Two bosons in a double well, in one dimension

Two bosons (ħ = m = 1) move in the continuum on the whole line, in the potential v(x) = −5/cosh²((x + 1)/0.75) − 4.5/cosh²((x − 1)/0.75). They have the softened dipolar repulsion w(r) = 0.5/(r² + 0.5625)^(3/2). E is the lowest level, and E′ the second level.

Bounds, including those on v, orbital energies and Onsager's cost, are rounded outwards (lower ones down, upper ones up). Gaps come from the printed numbers.

Cutting the line at ±5 with Neumann conditions can only lower E, and v ≥ −0.001 outside. With one or two particles out there, their repulsion dropped and the rest bounded as below, the energy is at least −3.538 − 0.001 = −3.539 or −2 × 0.001 = −0.002. So a lower bound for |x| < 5 holds on the whole line, up to −3.539.

Inside the cuts, orbitals 1 to 3 have energies of at least −3.538, −2.996, −1.133. Dropping w gives E ≥ −2 × 3.538 = −7.076.

Onsager: w is positive definite, so the two particles with countercharges 0.9 and 0.6 at −1 and 1 have energy ≥ 0, self-terms included. In place of their repulsion, v gains 0.9w(|x + 1|) + 0.6w(|x − 1|), at a cost of ½(2 + 0.9² + 0.6²)w(0) + 0.54w(2) ≤ 1.907. The new levels inside the cuts give E ≥ −2 × 2.795 − 1.907 = −7.497, worse than dropping w.

A preliminary trial state gives E ≤ −6.65. Bazley's inequality w ≥ P[P(w + c)⁻¹P]⁻¹P − c holds for any projection P and shift c > 0. If P keeps the orbital products with energy under the cutoff −6.65 + c, all others stay at or above −6.65, and a finite matrix gives the bound. For the orbitals (1,1) alone, ⟨w⟩ ≈ 0.574 would become 1/1.089 − 0.5 ≈ 0.418 at c = 0.5. The cutoff −6.15 keeps (1,1) and (1,2), where 1/(w + 0.5) ≈ [[1.089, −0.266], [−0.266, 1.249]]. From unrounded entries and orbital energies, H becomes [[−6.606, 0.206], [0.206, −6.188]], which gives −6.691. The best trial state's main configurations in the first eight orbitals have these uncertified weights.
orbitals | energy | in that matrix's lowest state | in the best trial state
(1,1) | −2 × 3.538 = −7.076 | 0.8562 | 0.7925
(1,2) | −3.538 − 2.996 = −6.534 | 0.1438 | 0.1634
(2,2) | −2 × 2.996 = −5.992 | left out | 0.0409
(1,3) | −3.538 − 1.133 = −4.671 | left out | 0.0019
(3,3) | −2 × 1.133 = −2.266 | left out | 0.0004
(2,3) | −2.996 − 1.133 = −4.129 | left out | 0.0003
all others | – | under 0.0005 | 0.0006

Rayleigh–Ritz with walls at ±5 gives upper bounds, and gaps are relative to w's effect, 0.426.
c | cutoff | Neumann states | lower | upper | gap | time
0.5 | −6.15 | 2 | −6.70 | −6.58 | 28% | 20 ms
3 | −3.65 | 6 | −6.6538 | −6.6459 | 1.9% | 20 ms
5 | −1.65 | 16 | −6.6514 | −6.6489 | 0.59% | 30 ms
10 | 3.35 | 57 | −6.65055 | −6.65011 | 0.10% | 30 ms
30 | 23.35 | 228 | −6.6504214 | −6.6504135 | 0.0019% | 70 ms
Neumann cuts at ±2 give −6.878 inside and −4.864 outside, and walls there give −6.441. Neumann cuts at ±3 give −6.653 inside and −3.635 outside, and walls there give −6.648. Altogether −6.6504214 ≤ E ≤ −6.6504135.

The same method encloses the other states.
state | bound without w (inside the cuts) | main orbitals and weight | lower | upper | minus E
second level | −6.534 | (1,2), 77% | −6.033133 | −6.033103 | [0.6172805, 0.6173184]
third level | −5.992 | (2,2), 92% | −5.401658 | −5.401627 | [1.2487555, 1.2487944]

Other repulsions give:
w | E | E′ − E
0.05/(r² + 0.5625)^(3/2) | [−7.01847, −7.01846] | [0.53156, 0.53158]
0.125/(r² + 0.5625)^(3/2) | [−6.93969, −6.93968] | [0.52201, 0.52203]
0.25/(r² + 0.5625)^(3/2) | [−6.82404, −6.82402] | [0.52614, 0.52618]
0.75/(r² + 0.5625)^(3/2) | [−6.53323, −6.53321] | [0.78816, 0.78825]